Quantum bond vibrations in a C₁₉H₁₃⁻ skeleton with one four-membered ring, one six-membered ring, one seven-membered ring and one eight-membered ring

In a Su–Schrieffer–Heeger model without Coulomb terms, 20 π electrons in all, each of spin ½, move on 19 carbon atoms, bonded along 1–2–3–4–5–6–7–8–9–10–11–12–13–1, 2–19–18–3, 4–10, 8–17–16–15–14–9. The one-electron matrix h has −t on each of the 22 bonds, and each t is the coordinate of its own untruncated oscillator, with the potential (t − 1)²/κ and the quantum ω. In units of an unstrained bond's hopping, κ = 1 and ω = 0.2. Enclose the ground energy E, counted from the free oscillators' zero-point energy.

Bounds are rounded outwards (lower ones down, upper ones up), and both terms of a bond's energy are rounded so as to lower it. The tables' gaps come from the printed numbers.

At t = 1, det(x + h) = x(x¹⁸ − 22x¹⁶ + 198x¹⁴ − 947x¹² − 2x¹¹ + 2618x¹⁰ + 22x⁹ − 4259x⁸ − 86x⁷ + 3969x⁶ + 148x⁵ − 1958x⁴ − 110x³ + 425x² + 28x − 23). The occupied Hückel levels are −2.483, −2.223, −1.754, −1.700, −1.482, −1.164, −0.941, −0.686, −0.232, 0, which before rounding give −25.328. A Lewis structure that doubles 1–13, 3–4, 5–6, 7–8, 9–10, 11–12, 14–15, 16–17, 18–19, at t = 2, gives E ≤ −9·3 = −27.

At any geometry the electrons' energy is at least −tr|X| + μ, with X = h − μ, and tr|X| ≤ tr(A + XA⁻¹X)/2 for every matrix A > 0. That is quadratic in the t's, so H lies above a set of softened harmonic oscillators. For μ = 0 and a diagonal A, each atom adds −A/2. A bond gains −ct², with c the mean of 1/A on its two atoms, and its ground energy is −c/(1 − κc) + (ω/2)(√(1 − κc) − 1).
A = 2.5, as in McClelland's bound, gives E ≥ −19·1.25 − 22(0.6667 + 0.0226) = −38.9146. Better, take A = 2.4 on the 13 atoms with two bonds and 2.8 on the six atoms with three bonds:
nine bonds of type 2–2: c = 5/12, 1 − κc = 7/12, energy −0.7143 − 0.0237
eight bonds of type 2–3: c = 65/168, 1 − κc = 103/168, energy −0.6311 − 0.0217
five bonds of type 3–3: c = 5/14, 1 − κc = 9/14, energy −0.5556 − 0.0199
So E ≥ −(13·2.4 + 6·2.8)/2 − 9·0.738 − 8·0.6528 − 5·0.5755 = −38.7419.

From above, relaxing the bonds to t = 1 + κp, with p the bond order, moves the levels to −3.80, −3.44, −2.78, −2.77, −2.37, −1.85, −1.58, −1.21, −0.54, −0.03, at an elastic cost of 7.802. From the unrounded levels, that determinant gives E ≤ −32.971, and mixing in states with one phonon and one electron–hole pair gives E ≤ −33.165 (40 ms). The unrounded levels' HOMO–LUMO gap goes from 0.346 to 0.776. The tables give upper minus lower bound relative to the upper bound's gain over Hückel, here 7.837. The choice A = |X|, with μ at the Fermi level, makes the inequality exact at one geometry. At the relaxed one its diagonal is 2.11, 2.27, 2.11, 2.42, 1.96, 2.19, 1.96, 2.45, 2.39, 2.34, 2.05, 2.13, 2.09, 2.16, 2.17, 2.20, 2.13, 2.03, 1.94. The first two rows are worked above, and the last bound is a separate certificate with a full matrix A.
A | E ≥ | gap
a number | −38.9146 | 73%
by number of bonds | −38.7419 | 71%
|X| with every t ≈ 1.57 | no bound: the oscillators are unstable | undefined
|X| at the relaxed geometry | no bound: the oscillators are unstable | undefined
optimized (80 ms) | −34.011 | 11%

The optimized A leaves frequencies of 0.15 to 0.81 times ω. Against the determinant it loses 1.040, 15% of that in the potential's minimum and 85% in zero-point energy, while the phonon admixture gains 0.194. Uncertified:
bonds | Hückel p | relaxed t | mean t in the lower bound
1–2 | 0.70 | 1.82 | 1.68
1–13 | 0.57 | 1.43 | 1.56
2–3 | 0.33 | 1.28 | 1.29
2–19 | 0.43 | 1.31 | 1.39
3–4 | 0.59 | 1.67 | 1.57
3–18 | 0.48 | 1.39 | 1.44
4–5 | 0.56 | 1.56 | 1.56
4–10 | 0.42 | 1.32 | 1.39
5–6 | 0.64 | 1.63 | 1.60
6–7 | 0.67 | 1.69 | 1.68
7–8 | 0.52 | 1.49 | 1.47
8–9 | 0.51 | 1.54 | 1.51
8–17 | 0.57 | 1.57 | 1.57
9–10 | 0.46 | 1.40 | 1.41
9–14 | 0.60 | 1.61 | 1.60
10–11 | 0.65 | 1.77 | 1.65
11–12 | 0.59 | 1.46 | 1.57
12–13 | 0.69 | 1.81 | 1.67
14–15 | 0.69 | 1.70 | 1.67
15–16 | 0.62 | 1.61 | 1.61
16–17 | 0.70 | 1.72 | 1.69
18–19 | 0.67 | 1.82 | 1.70

one change | range of relaxed t | E ≥, relaxed A | E ≥, optimized A | E ≤ | gap
ω = 0.03 | as above | unstable | −33.212 | −33.004 | 2.7%
ω = 0.3 | as above | unstable | −34.441 | −33.245 | 15%
ω = 0.5 | as above | unstable | −35.243 | −33.385 | 23%
ω = 1 | as above | unstable | −37.034 | −33.660 | 40%
κ = 0.1 | 1.03 to 1.07 | −26.231 | −26.226 | −26.112 | 15%
κ = 0.2 | 1.06 to 1.14 | −27.128 | −27.109 | −26.894 | 14%
κ = 0.3 | 1.09 to 1.22 | −28.022 | −27.984 | −27.676 | 13%
κ = 1.2 | 1.33 to 2.01 | unstable | −35.732 | −34.751 | 10%
κ = 1.5 | 1.38 to 2.30 | unstable | −38.323 | −37.151 | 9.9%